Zero-energy scattering off a soft barrier

In three dimensions H = −∇² + V (ħ²/2m = 1), with V = 2 − 4r + 2r² for r < 1 and V = 0 beyond. The regular zero-energy solution with ℓ = 0 has the radial part 1 − a/r outside. Enclose a.

Bounds are rounded outwards (lower ones down, upper ones up). Gaps and percentages come from the rounded numbers as printed.

Write that part as f. Then f + Kf = 1, where K takes each rⁿ in Vf to (n + 3 − rⁿ⁺²)/((n + 2)(n + 3)). K is positive for the product (f, g) = ∫Vfg r²dr, and a = (1, (1 + K)⁻¹1). The Born terms are mₖ = (1, Kᵏ1).

m₀ = (1, 1) = 2/3 − 1 + 2/5 = 1/15. As K ≥ 0, a ≤ 1/15 < 0.0666667.

K1 = 1/6 − r²/3 + r³/3 − r⁴/10, so m₁ = (1, K1) = 1/9 − 1/6 − 1/15 + 1/3 − 11/35 + 2/15 − 1/45 = 1/126. Schwinger's a ≥ 2(1, g) − (g, (1 + K)g) with constant g gives a ≥ m₀²/(m₀ + m₁) = (1/15)²/(47/630) = 14/235 > 0.0595744.

m₂ = (K1, K1) = 1/54 − 1/36 − 1/30 + 1/9 − 23/315 − 1/15 + 7/45 − 29/225 + 289/4950 − 13/900 + 1/650 = 53/54054. The same step on m₀ − a = (1, K(1 + K)⁻¹1) gives a ≤ m₀ − m₁²/(m₁ + m₂) = 1/15 − (1/126)²/(241/27027) = 2011/33740 < 0.0596029.

So 0.0595744 ≤ a ≤ 0.0596029, a gap of 0.048% of a itself. Numerically (uncertified) a ≈ 0.05960241. On the same scale the lower bound misses it by 0.047%, and the upper bounds 0.0666667 and 0.0596029 by 12% and 0.00082%. The partial sums of the Born series Σ(−1)ᵏmₖ are 0.0667, 0.0587 and 0.0597.